Two protons and seven neutrons in the 0g9/2 shell with pairing and a hexadecapole force: bounds on the lowest I = 3/2, T = 5/2 level

Two protons and seven neutrons occupy one j = 9/2 orbit, a finite basis of 20 states, as in the simplest model of ⁸⁹Mo on a ⁸⁰Zr core. In MeV,
H = −2 n₀ − 0.6 n₁ − 0.02 n₂ + 0.4 n₃ + 0.41 n₄ + 0.02 n₅ − 0.38 n₆ − 0.26 n₇ + 0.43 n₈ − 0.13 n₉,
where n_J counts the pairs of angular momentum J = 0, …, 9 (isospin 1 for even J, 0 for odd). The pair energies are those of a hexadecapole–hexadecapole attraction, rounded, with a further 1 MeV of attraction for J = 0. Bound E, the lowest of the 15 levels with total spin I = 3/2 and isospin T = 5/2.

Bounds are rounded outwards (lower ones down, upper ones up), and the certificate's collected terms down. Gaps and percentages come from the printed numbers.

⟨H⟩ depends only on the mean n_J ≥ 0, so minimizing it under any conditions that every state obeys bounds E from below. There are 9·8/2 = 36 pairs, so E ≥ 36·(−2) = −72. Written as a sum over pairs, T² fixes Y = n₀ + n₂ + n₄ + n₆ + n₈ at T(T + 1)/2 + 3·9·7/8 = 28. Likewise I² fixes X = 2 n₁ + 6 n₂ + 12 n₃ + 20 n₄ + 30 n₅ + 42 n₆ + 56 n₇ + 72 n₈ + 90 n₉ at I(I + 1) + 9·7·j(j + 1) = 15/4 + 6237/4 = 1563. These sum rules give −28.59, at n₀ = 391/24, n₈ = 281/24 and n₉ = 8.

The square of the rank-k multipole operator (k = 2, …, 9) can't be negative. Recoupled into pairs, it is G_k = 9 + 2 Σ R_k(J) n_J ≥ 0, with R_k(J) = −10(−1)^J{9/2 9/2 J; 9/2 9/2 k} (a 6j symbol). The isovector one (k ≥ 1) is G′_k = 27 + 2 (Σ_(J even) − 3 Σ_(J odd)) R_k(J) n_J ≥ 0. The SO(5) quasi-spin Casimir gives n₀ = [(9 − v)(17 − v)/4 + t(t + 1) − 35/4]/10 at seniority v and reduced isospin t. State counting allows (v, t) = (3, 3/2), (3, 1/2), (5, 3/2) and (5, 1/2), with n₀ = 8/5, 13/10, 7/10 and 2/5, so 2/5 ≤ n₀ ≤ 8/5.

Of these 19 inequalities the minimum violates ten. Each step imposes the violated one that raises the bound most. Only the closest runners-up are named, and bounds come from the unrounded minima.
1. G₇ = 9 − (43758 n₀ − 5746 n₁ − 21216 n₂ + 11424 n₃ + 11288 n₄ − 19176 n₅ + 12597 n₆ − 4603 n₇ + 927 n₈ − 81 n₉)/21879 is −24.0 there. Imposing G₇ ≥ 0 gives E ≥ −13.36, at n₀ ≈ 8.44, n₂ ≈ 8.57, n₈ ≈ 10.99 and n₉ = 8. In its place, n₀ ≤ 8/5 would give −15.70, G₅ (which was −28) would give −18.64 and G₉ (which was −24) would give −20.85.
2. G′₁ = 27 − (198 n₀ − 570 n₁ + 174 n₂ − 450 n₃ + 118 n₄ − 234 n₅ + 30 n₆ + 78 n₇ − 90 n₈ + 486 n₉)/99 is −34.2 there. Imposing G′₁ ≥ 0 gives E ≥ −11.49, at n₀ ≈ 7.80, n₂ ≈ 6.06, n₇ ≈ 6.23, n₈ ≈ 14.14 and n₉ ≈ 1.77. In its place, G₉ (which was −17) would give −12.37, n₀ ≤ 8/5 would give −12.40 and G′₃ (which was −21) would give −13.07.
3. Imposing n₀ ≤ 8/5 gives E ≥ −11.03, at n₀ = 8/5, n₂ ≈ 4.14, n₆ ≈ 19.10, n₇ ≈ 6.23, n₈ ≈ 3.16 and n₉ ≈ 1.77. In its place, G₉ (which was −13) would give −11.10.
4. G₆ = 9 + (858 n₀ + 130 n₁ − 416 n₂ − 160 n₃ + 328 n₄ + 104 n₅ − 365 n₆ + 247 n₇ − 75 n₈ + 9 n₉)/429 is −4.99 there. Imposing G₆ ≥ 0 gives E ≥ −8.76, at n₀ = 8/5, n₂ ≈ 3.15, n₄ ≈ 1.58, n₆ ≈ 16.52, n₇ = 8 and n₈ ≈ 5.15. In its place, G₂ (which was −6.2) would give −11.00.
5. G₂ = 9 + (66 n₀ + 58 n₁ + 43 n₂ + 23 n₃ + n₄ − 19 n₅ − 32 n₆ − 32 n₇ − 12 n₈ + 36 n₉)/33 is −9.3 there. Imposing G₂ ≥ 0 gives E ≥ −8.12, at n₀ = 8/5, n₁ ≈ 4.29, n₂ ≈ 1.45, n₄ ≈ 0.221, n₆ ≈ 14.91, n₇ ≈ 3.71 and n₈ ≈ 9.82. In its place, G′₅ (which was −1.8) would give −8.70.
6. G₃ = 9 − (6006 n₀ + 4550 n₁ + 2093 n₂ − 555 n₃ − 2429 n₄ − 2709 n₅ − 1120 n₆ + 1568 n₇ + 2940 n₈ − 1764 n₉)/3003 is −7.52 there. Imposing G₃ ≥ 0 gives E ≥ −7.95, at n₀ = 8/5, n₁ ≈ 2.07, n₂ ≈ 2.76, n₄ ≈ 1.81, n₆ ≈ 15.13, n₇ ≈ 4.29, n₈ ≈ 6.71 and n₉ ≈ 1.64. In its place, G₅ (which was −1.8) would give −8.06.
Now all 19 hold, and G′₁ is no longer tight. For a certificate, subtract the conditions with rounded multipliers, collect terms, and give all 36 pairs the lowest coefficient:
H ≥ H − 0.345 G₇ − 2.5 (8/5 − n₀) − 0.525 G₆ − 0.0917 G₂ − 0.0225 G₃ − 0.995 (Y − 28) − 0.0082 (X − 1563)
≥ 27.8188 − 0.9934 n₀ − 0.9932 n₁ − 0.9935 n₂ + 0.6094 n₃ − 0.9934 n₄ − 0.6232 n₅ − 0.9936 n₆ − 0.9934 n₇ − 0.9937 n₈ − 0.9936 n₉
≥ 27.8188 − 36·0.9937 ≥ −7.96. The unrounded certificate, which isn't printed, proves the stronger −7.95.
Leaving out one group at a time, the linear program falls to −11.02 without the even-rank G_k, to −10.52 without seniority and to −9.29 without the odd-rank G_k, and can spare the G′_k.

Trial states in this sector bound E from above. One of greatest G₂, with n_J ≈ 0.77, 0.57, 5.00, 1.58, 5.93, 1.12, 6.50, 1.29, 9.80, 3.44, gives E ≤ 2.08. The best I = 3/2, T = 5/2 vector in 347 determinants (0.1 s), with n_J ≈ 1.20, 0.65, 3.02, 1.02, 5.05, 1.43, 10.56, 2.50, 8.16, 2.40, gives E ≤ −1.81. The best vector's excess of 6.15 MeV over −7.96 comes from the certificate's terms (multiplier times value in the unrounded state), led by 0.525·3.58 for G₆ (31%), 1.6031·1.02 for n₃ (27%), 2.5·0.396 for (8/5 − n₀) (16%), 0.345·1.92 for G₇ (11%) and 0.3705·1.43 for n₅ (9%).

For O of the form a†a†a† (T1) or a†a†a (T2), the three-body terms of O†O + OO† ≥ 0 cancel, which leaves 49 matrix conditions on the n_J, of size ≤ 10. Step 6 violates 19, above all T2 at rank 5/2 and isospin 1/2. That one implies 25 n₀ + 14 n₁ + 22 n₂ + 41 n₃ + 70 n₄ + 19 n₅ − 26 n₆ − 13 n₇ − 20 n₈ + 46 n₉ ≥ 0, where step 6 has −252, and this cut alone gives −7.49. With all 49, a minimum (uncertified) has n_J ≈ 1.60, 0.93, 3.27, 0.16, 3.64, 1.08, 12.92, 3.11, 6.56, 2.72.
conditions | E ≥ | gap | time
sum rules | −28.59 | 761% | <1 ms
linear program | −7.95 | 174% | 3 ms
+ T1 | −6.71 | 139% | 40 ms
+ T2 | −5.50 | 105% | 0.1 s
Gaps to the upper bound are shares of the 3.52 MeV of binding below 1.71, the mean energy of all T = 5/2 states. So −5.50 ≤ E ≤ −1.81 MeV, with the lower bound from the T2 row, whose own certificate isn't printed.

Nearby spins have these numbers of levels, two lower bounds and upper bound.
I | levels | linear program | + T1, T2 | E ≤
1/2 | 8 | −7.23 | −4.90 | −0.60
3/2 | 15 | −7.95 | −5.50 | −1.81
5/2 | 22 | −7.91 | −5.45 | −1.76
7/2 | 26 | −7.85 | −5.37 | −1.52
9/2 | 30 | −9.76 | −5.70 | −2.94
11/2 | 31 | −7.69 | −5.13 | −1.47
13/2 | 32 | −7.58 | −4.95 | −1.62
15/2 | 30 | −7.46 | −4.73 | −1.76
The lowest T = 5/2 level lies at or below −2.94. Run on all 19 possible spins, listed or not, the linear program leaves I ≤ 33/2 for it, the least bound among the rest being −2.11 at I = 35/2. Adding T1 and T2 leaves I ≤ 23/2, the least bound among the rest being −2.84 at I = 25/2.